The magnetization curve of a spin-(½, ½, 1, ½) Heisenberg strip with four sites, two triangles and one square per cell

Each cell n ∈ ℤ has spins aₙ, bₙ, cₙ and dₙ of lengths ½, ½, 1 and ½ (ħ = 1), and

H = H₀ − h Sᶻ_total, with H₀ = Σₙ [−aₙ·bₙ − bₙ·dₙ − aₙ·cₙ − cₙ·dₙ − bₙ·cₙ + 2 (bₙ·aₙ₊₁ + dₙ·bₙ₊₁)].

Bound M, the ground state's Sᶻ per cell, for h ≥ 0.

Bounds on energies, M and h are rounded outwards (lower ones down, upper ones up). Widths come from the printed bounds.

Let e(h) be the ground-state energy per cell. At h = 1.8, the translates of

K = −0.25 a₁·b₁ − 0.75 a₂·b₂ − b₁·d₁ − a₁·c₁ − c₁·d₁ − b₁·c₁ + 2 b₁·a₂ + 2 d₁·b₂ + 0.5 aᶻ₁ − 2.3 aᶻ₂ − 0.5 bᶻ₁ − 1.3 bᶻ₂ − 1.8 cᶻ₁ − 1.8 dᶻ₁

add up to H. The lowest sectors of K begin at −5.477 for total Sᶻ = ½ (25 states), −5.759 for 3/2 (16), −5.7854 for 5/2 (6) and −5.5 for 7/2 (1). So e(1.8) ≥ −5.786.

Below, L ≤ e comes in the same way from clusters of up to ten spins, with optimized weights. These are separate certificates, which are not printed, and L(1.8) = −5.708 improves on the bound from K. A matrix-product state with ⟨H₀⟩ ≤ ε and magnetization m (both rounded safely) gives e ≤ U = ε − hm, rounded up. Reversing all spins shows that M ≥ 0 for h > 0. A ground state at h is a trial state at h′, so (h′ − h)M ≤ U(h) − L(h′), and the best h′ on each side gives the last column. A cluster certificate proves M = 2.5 for h > 2.266.

h | ε | m | U | L | proved M
0 | −3.5083 | 0 | −3.5083 | −3.557 | within ±0.44
0.2 | −3.468 | 0.3818 | −3.5443 | −3.596 | 0 to 0.84
0.4 | −3.3523 | 0.7713 | −3.6608 | −3.711 | 0.32 to 1.20
0.6 | −3.201 | 1.077 | −3.8472 | −3.9 | 0.68 to 1.45
0.8 | −3.0458 | 1.3003 | −4.086 | −4.15 | 0.93 to 1.58
1 | −2.8858 | 1.4778 | −4.3636 | −4.425 | 1.15 to 1.67
1.2 | −2.8635 | 1.5 | −4.6635 | −4.721 | 1.28 to 1.75
1.4 | −2.7315 | 1.5986 | −4.9695 | −5.031 | 1.36 to 1.85
1.6 | −2.5142 | 1.7433 | −5.3034 | −5.364 | 1.46 to 2.01
1.8 | −2.24 | 1.9045 | −5.6681 | −5.708 | 1.59 to 2.15
2 | −1.8859 | 2.0906 | −6.0671 | −6.104 | 1.79 to 2.30
2.2 | −1.3901 | 2.326 | −6.5073 | −6.526 | 2.01 to 2.47
2.4 | −1 | 2.5 | −7 | −7 | 2.5

The trial magnetization rises at every step of this grid until it saturates.

At h = 1.2, the rows 0.8 and 1.8 give (−4.15 + 4.6635)/0.4 ≤ M ≤ (−4.6635 + 5.708)/0.6. That interval depends on the cluster (a run of sites in the order a₁, b₁, c₁, d₁, a₂, …) as follows.

best of up to three clusters of each length, by the sum of both L | L(0.8) | L(1.8) | M(1.2) | width, as a part of saturation | time
d₁…a₃ | −4.29 | −5.833 | 0.93 to 1.95 | 41% | 0.08 s
d₁…b₃ | −4.265 | −5.745 | 0.99 to 1.81 | 33% | 0.2 s
b₁…a₃ | −4.195 | −5.735 | 1.17 to 1.79 | 25% | 0.3 s
b₁…b₃ | −4.189 | −5.718 | 1.18 to 1.76 | 23% | 0.9 s
first table (up to 10 spins) | −4.15 | −5.708 | 1.28 to 1.75 | 19% | 1 s

The rounded table can't prove an exactly flat plateau, but it limits how wide one can be. A state of magnetization M has ⟨H₀⟩ ≥ L + hM for every row of the first table. To be a ground state it must lie at or below every trial energy, which is possible only between the fields listed here for chosen values of M.

M | ⟨H₀⟩ ≥ | lowest h | highest h
1/2 | −3.496 | (−3.496 + 3.5083)/0.5 ≥ 0.02 | (−3.201 + 3.496)/(1.077 − 0.5) ≤ 0.52
3/2 | −2.921 | (−2.921 + 3.201)/(1.5 − 1.077) ≥ 0.66 | (−2.5142 + 2.921)/(1.7433 − 1.5) ≤ 1.68